Proving the ground-state spin of a seven-site cluster with 10 bonds as the repulsion varies

The seven sites have one orbital each, and the 10 bonds are 1–2–…–7, 1–4, 1–7, 2–7 and 3–5. The Hamiltonian is H = −t Σ hᵢⱼ + U Σ nᵢ↑nᵢ↓, where hᵢⱼ = Σσ (c†ᵢσ cⱼσ + h.c.) hops along a bond. Here t = 1, so energies are in units of t.

E(S) is the finite model's lowest energy with four electrons and total spin S. Which spin is lowest at each point of 3 ≤ U ≤ 8?

Lower bounds are rounded down, intervals where the spin is proved are rounded inwards, and those that contain a crossing outwards. Percentages come from the printed intervals.

The one-electron levels are −2.903, −1.414, −0.806, 0, 1.414, 1.709 and 2, so four free electrons close a shell below a gap of 0.608. Values on a grid prove nothing in between, but each E is a minimum of functions linear in U, and so is concave. It therefore lies above the chord through any two lower bounds, between their points, and below the straight line ⟨H(U)⟩ of any one trial state, whose slope is that state's number of doubly occupied sites. The lower bounds below come from verified Cholesky factorizations (the numbers of multiplets are 196 for S = 0 and 210 for S = 1; 0.2 s in all), and the lines from the lowest state at each point, rounded upwards.

U | E(0) ≥ | line above E(0) | E(1) ≥ | line above E(1) | other spins ≥
3 | −7.2752 | −8.2 + 0.3084U | −7.1215 | −7.7679 + 0.2156U | −5.1235
5 | −6.7778 | −7.7747 + 0.1995U | −6.7689 | −7.4837 + 0.143U | −5.1235
5.2 | −6.7387 | −7.7345 + 0.1916U | −6.7409 | −7.4558 + 0.1376U | −5.1235
6 | −6.5969 | −7.5803 + 0.164U | −6.6389 | −7.3476 + 0.1182U | −5.1235
8 | −6.3217 | −7.2435 + 0.1153U | −6.4402 | −7.1063 + 0.0833U | −5.1235

The lines above E(1) from U = 6 and 8 meet at U ≈ 6.914, at a height of −6.5304. The nearest rival chord, under E(0), is at −6.4711 there and clears both ends too, so S = 1 on that whole interval. Between U = 5 and 5.2, the chord under E(1) minus the line −7.7747 + 0.1995U above E(0) goes from 0.0083 to −0.0036, which gives S = 0 from 5 up to 5.139. Between U = 5.2 and 5, the chord under E(0) minus the line −7.4558 + 0.1376U above E(1) goes from 0.00158 to −0.0100, which gives S = 1 from 5.2 down to 5.173. The points were chosen one at a time, each near the middle of a long stretch that was still open. Using every interval's chords and the lines from its two ends, they decide this much:

point added | proved | share of the range left open
3 and 8 | S = 0 on (3, 3.89); S = 1 on (6.9, 8) | 60%
6 | S = 0 on (3, 4.03); S = 1 on (5.62, 8) | 32%
5 | S = 0 on (3, 5.11); S = 1 on (5.25, 8) | 2.8%
5.2 | S = 0 on (3, 5.147); S = 1 on (5.173, 8) | 0.52%

The singlet and the triplet cross somewhere in 5.147 ≤ U ≤ 5.173. At U = 5.2 their lines' slopes are 0.1916 and 0.1376, so raising U favours the triplet.